Ground-state bootstrap of coupled anharmonic modes

On the whole of ℝ², with ħ = 1, H = ½(p_x² + p_y²) + V and
  V = −2x² + 0.5x⁴ − 0.5y² + y⁴ + 0.5x³ + 0.1xy.
Bound the ground energy E₀ on both sides.

Bounds, including derived ones, are rounded outwards (lower ones down, upper ones up). Widths, growth factors and percentages come from the printed numbers, and keep two significant digits.

The partial derivatives of V are
  V_x = 2x³ + 1.5x² − 4x + 0.1y
  V_y = 4y³ + 0.1x − y
Stationarity, ⟨[H, O]⟩ = 0, gives
  O = xp_x: ⟨p_x²⟩ = 2⟨x⁴⟩ + 1.5⟨x³⟩ − 4⟨x²⟩ + 0.1⟨xy⟩
  O = yp_y: ⟨p_y²⟩ = 4⟨y⁴⟩ + 0.1⟨xy⟩ − ⟨y²⟩
  O = p_x: 2⟨x³⟩ + 1.5⟨x²⟩ − 4⟨x⟩ + 0.1⟨y⟩ = 0
  O = p_y: 4⟨y³⟩ + 0.1⟨x⟩ − ⟨y⟩ = 0
So E₀ = ⟨ε⟩, with ε = 1.5x⁴ + 3y⁴ + 1.25x³ − 4x² + 0.2xy − y².

Every state has ⟨O†O⟩ ≥ 0, and the ground state also has ⟨O†[H, O]⟩ ≥ 0, as O cannot lower its energy. For O = ∂_x + W, with a polynomial W, these are ⟨P⟩ ≥ 0 and ⟨N⟩ ≥ 0, where
  P = xV_x + W² − W_x, N = ½V_xx − 2WV_x + 0.5|∇W|², and likewise in the other variables.

From below:
  O = ∂_x + 2.1 − 0.48x + 0.03y − 0.98x²: P₁ = 2.9604x⁴ + 2.4408x³ − 0.0588x²y − 7.8856x² + 0.0712xy + 0.0009y² − 0.056x + 0.126y + 4.89
  O = ∂_y + 0.01 + 0.1x + 0.98y + 0.02x² + 0.13y²: P₂ = 0.0004x⁴ + 0.0052x²y² + 4.0169y⁴ + 0.004x³ + 0.0392x²y + 0.026xy² + 0.2548y³ + 0.0104x² + 0.296xy − 0.037y² + 0.002x − 0.2404y − 0.9799
  ε − 0.5P₁ − 0.5P₂ = 0.0196x⁴ − 0.0026x²y² + 0.99155y⁴ + 0.0276x³ + 0.0098x²y − 0.013xy² − 0.1274y³ − 0.0624x² + 0.0164xy − 0.98195y² + 0.027x + 0.0572y − 1.95505
This equals −2.41 + vᵀGv, where the positive pivots of G's Gaussian elimination show that it is a sum of squares:
  v = (y², x², y, x, 1), G = [0.99155, −0.0013, −0.0637, −0.0065, −0.495; −0.0013, 0.0196, 0.0049, 0.0138, −0.0474; −0.0637, 0.0049, 0.00805, 0.0082, 0.0286; −0.0065, 0.0138, 0.0082, 0.0324, 0.0135; −0.495, −0.0474, 0.0286, 0.0135, 0.45495], pivots ≈ 0.99, 0.020, 0.0028, 0.016, 0.0043
Hence E₀ ≥ −2.41.

From above:
  O = ∂_x + 1.9x: N₃ = −7.6x⁴ − 5.7x³ + 18.2x² − 0.38xy + 1.5x − 0.195
  O = ∂_y + 2.8y: N₄ = −22.4y⁴ − 0.56xy + 11.6y² + 3.42
  −ε − 0.2N₃ − 0.2N₄ = 0.02x⁴ + 1.48y⁴ − 0.11x³ + 0.36x² − 0.012xy − 1.32y² − 0.3x − 0.645
This equals −1.1 + vᵀGv:
  v = (y², xy, x², x, 1), G = [1.48, 0, −0.03, 0, −0.66; 0, 0.06, 0, 0, −0.006; −0.03, 0, 0.02, −0.055, 0.04; 0, 0, −0.055, 0.28, −0.15; −0.66, −0.006, 0.04, −0.15, 0.455], pivots ≈ 1.5, 0.060, 0.019, 0.12, 0.079
Hence E₀ ≤ 1.1.

Give weight 1 to x and y and weight 2 to each momentum. Both conditions, for all O up to a total weight, and stationarity, for products of two such O, form a semidefinite program in the moments. Its least and greatest ⟨H⟩ bound E₀, and its duals are checked exactly. The width between the bounds is relative to the zero-point energy, E₀ − min V ≈ 2.21.

constraints | free moments | lower | upper | width | seconds
⟨V⟩ with position moments only | 14 | −4.3167 | none | — | 0.01
weight 2, without ⟨O†[H, O]⟩ ≥ 0 | 11 | −2.37 | none | — | 0.02
weight 2 (8 operators) | 17 | −2.37 | 0.74 | 1.4 | 0.04
weight 3 (16 operators) | 35 | −2.1076 | 0.34 | 1.1 | 0.1
weight 4 (30 operators) | 52 | −2.103557 | −1.94 | 0.074 | 0.5
weight 5 (50 operators) | 85 | −2.103485 | −2.10332 | 7.5×10⁻⁵ | 3
weight 6 (80 operators) | 115 | −2.10347009 | −2.10346975 | 1.5×10⁻⁷ | 13

Trial states give E₀ ≤ −2.10332 (Hartree product) and E₀ ≤ −2.10346991 (44 oscillator states a variable). The bootstrap's upper bound passes the first at weight 6.

With constraints left out at weight 5, each bound's distance from the opposite end of the best interval, [−2.10347009, −2.10346991], grows by the factor in brackets:

restriction | lower | upper
no O above weight 2 mixes variables | −2.103490 (×1.3) | −2.1018 (×11)
⟨O†O⟩ only without momenta | −2.10359 (×8.0) | −2.046 (×380)
⟨O†O⟩ only to weight 4 | −2.103533 (×4.2) | −2.090 (×90)
no O of weight 5 acts on x | −2.103536 (×4.4) | −1.95 (×1000)
no O of weight 5 acts on y | −2.103506 (×2.4) | −2.1022 (×8.5)

The same constraints bound other means. The further columns are uncertified.

mean of | certified at weight 5 | a loose optimum at weight 2, without ⟨O†[H, O]⟩ ≥ 0 | Hartree product state
x | [−1.67445, −1.67416] | −1.68 | −1.67
y | [0.07232, 0.07235] | 0.034 | 0.072
x² | [2.98822, 2.98870] | 2.99 | 2.99
y² | [0.33107, 0.33109] | 0.50 | 0.33
xy | [−0.12405, −0.12400] | −0.061 | −0.12
x⁴ | [10.8924, 10.8944] | 10.89 | 10.89
p_x² | [1.42977, 1.43067] | 1.43 | 1.43

The variance of x is at least 0.184, so the dipole sum rule makes its polarizability at least 4 × 0.184² ≥ 0.135. A Gaussian with variances 0.17 and 0.3, centred at (−1.7, 0.06), gives E₀ ≤ −2.0502, above the best upper bound by 2.4% of the zero-point energy. The harmonic approximation min V + ½Σω, with min V ≈ −4.317 and ω ≈ 1.72, 3.30, gives −1.807, which is provably too high.